The equation of state of the Hubbard model on a chain with hexagons and four sites per cell

Spin-½ electrons move on an infinite one-dimensional lattice with sites A, B, C and D in each cell. Each cell's bonds, with the far end's cell offset in brackets, are of three types:
  α: A–D, B–C
  β: C–D, A–B(1)
  γ: B–C(1), D–A(1)
Each site has three bonds.

  H = −Σ_bonds t T_ij + Σ_sites U d_i,

with T_ij = Σ_σ (c†_iσ c_jσ + h.c.), n_i = n_i↑ + n_i↓ and d_i = n_i↑ n_i↓. Here t = 1 and U = 2. Let e(n) be the ground-state energy per site at n electrons per site. What do bounds on it prove about the chemical potential, the charge gap at n = 1/4 and phase separation?

Bounds are rounded outwards (lower ones down, upper ones up), and the lines' intercepts down; a tiny safety margin can shift even round values. Percentages come from the printed numbers.

Lower bounds come from Anderson's argument. In a symmetry-averaged state equivalent terms have equal means, so one cell of H − μ Σ n_i has the same mean as any cluster operator h with the same total coefficient for each type of term. That mean is at least the lowest level of h over all particle numbers. All sites are equivalent. The coefficients are optimized on the sites A0 B0 B1 C1, and then on A0 B0 C0 D0 A1 B1 C1 D1, there with T_ij and S_i·S_j allowed on further pairs (S_i the spin at i), in 7 s a point. Sites are named by position, so B1 is site B of cell 1. Upper bounds are from matrix-product states of bond dimension up to 56. The gap between the two is given relative to the energy that the upper bound gains over uncorrelated sites, filled at random so as to minimize just the on-site terms.

At n = 1/4, with sites numbered from 1 as listed, the coefficients on four sites, at μ = −2.74, round to
  h = −2 T_34 − 2 T_13 − 2 T_24 + 2 d_1 + 2 d_2 + 2 d_3 + 2 d_4 + 1.74 n_1 + 1.74 n_2 + 3.74 n_3 + 3.74 n_4.
With 0, 1, 2, … electrons the lowest levels are about 0.00, −0.260, −0.15, 1.26, 3.32, 8.17, 13.42, 21.35, 29.92. The proved minimum gives e ≥ [−0.2601 − 2.74]/4 ≥ −0.751.

The table's other lower bounds, including all those on 8 sites, come from separate certificates that are not shown. Unless stated otherwise, what follows uses the better lower bound in each row. Each certificate holds at every density, as a line of slope μ below e(n).
n | lower bound, 4 sites | lower bound, 8 sites | upper bound | uncorrelated sites | gap | the better bound's line
1/8 | −0.376 | −0.376 | −0.354 | 0 | 6.2% | −0.001 − 3n
1/4 | −0.751 | −0.727 | −0.615 | 0 | 18% | −0.065 − 2.648n
1/2 | −1.400 | −1.080 | −0.930 | 0 | 16% | −0.544 − 1.073n
5/8 | −1.553 | −1.201 | −1.037 | 0 | 16% | −0.681 − 0.833n
3/4 | −1.673 | −1.286 | −1.104 | 0 | 16% | −0.892 − 0.526n
1 | −1.783 | −1.288 | −1.133 | 0 | 14% | −2.251 + 0.963n
5/4 | −1.173 | −0.786 | −0.604 | 0.500 | 16% | −3.944 + 2.526n
Exactly, e(0) = 0 and e(2) = 2.

Since e is convex, its slopes on either side of n lie between those of any chords to a lower and a higher density. The best chords give:
  n = 1/8: μ ≥ (−0.376 − 0)/0.125 ≥ −3.01 and μ ≤ (−0.615 + 0.376)/0.125 ≤ −1.91
  n = 1/4: μ ≥ (−0.727 − 0)/0.25 ≥ −2.91 and μ ≤ (−1.037 + 0.727)/0.375 ≤ −0.82
  n = 1/2: μ ≥ (−1.080 + 0.615)/0.25 ≥ −1.86 and μ ≤ (−1.133 + 1.080)/0.5 ≤ −0.10
  n = 5/8: μ ≥ (−1.201 + 0.615)/0.375 ≥ −1.57 and μ ≤ (−1.133 + 1.201)/0.375 ≤ 0.19
  n = 3/4: μ ≥ (−1.286 + 0.615)/0.5 ≥ −1.35 and μ ≤ (−1.133 + 1.286)/0.25 ≤ 0.62
  n = 1: μ ≥ (−1.288 + 1.037)/0.375 ≥ −0.67 and μ ≤ (−0.604 + 1.288)/0.25 ≤ 2.74
  n = 5/4: μ ≥ (−0.786 + 1.133)/0.25 ≥ 1.38 and μ ≤ (2 + 0.786)/0.75 ≤ 3.72
The charge gap at n = 1/4, the jump of the slope, is at most −0.82 + 2.91 = 2.09. Chords cannot show that it is positive.

If two densities coexist, e is linear between them. That rules out these pairs, and any that enclose them:
  1/8 and 1/2: mixed with weights 2/3 and 1/3, they have energy at least −0.611, but e(1/4) ≤ −0.615;
  1/4 and 1: mixed with weights 1/2 and 1/2, they have energy at least −1.008, but e(5/8) ≤ −1.037;
  3/4 and 5/4: mixed with weights 1/2 and 1/2, they have energy at least −1.036, but e(1) ≤ −1.133;
  1 and 2: mixed with weights 3/4 and 1/4, they have energy at least −0.466, but e(5/4) ≤ −0.604.

At a given μ the density minimizes e − μn. A line a + sn and a trial value Φ of e − μn then require a + (s − μ)n ≤ Φ.
  At μ = −2 the state with n = 1/4 reaches −0.115, so n ≥ (−0.115 + 0.001)/(−3 + 2) ≥ 0.11 and n ≤ (−0.115 + 0.544)/(−1.073 + 2) ≤ 0.47.
  At μ = −1 the state with n = 1/2 reaches −0.430, so n ≥ (−0.430 + 0.065)/(−2.648 + 1) ≥ 0.22 and n ≤ (−0.430 + 2.251)/(0.963 + 1) ≤ 0.93.
  At μ = 0.5 the state with n = 1 reaches −1.633, so n ≥ (−1.633 + 0.892)/(−0.526 − 0.5) ≥ 0.72 and n ≤ (−1.633 + 3.944)/(2.526 − 0.5) ≤ 1.15.
  At μ = 1.5 the state with n = 1 reaches −2.633, so n ≥ (−2.633 + 0.892)/(−0.526 − 1.5) ≥ 0.85 and n ≤ (−2.633 + 3.944)/(2.526 − 1.5) ≤ 1.28.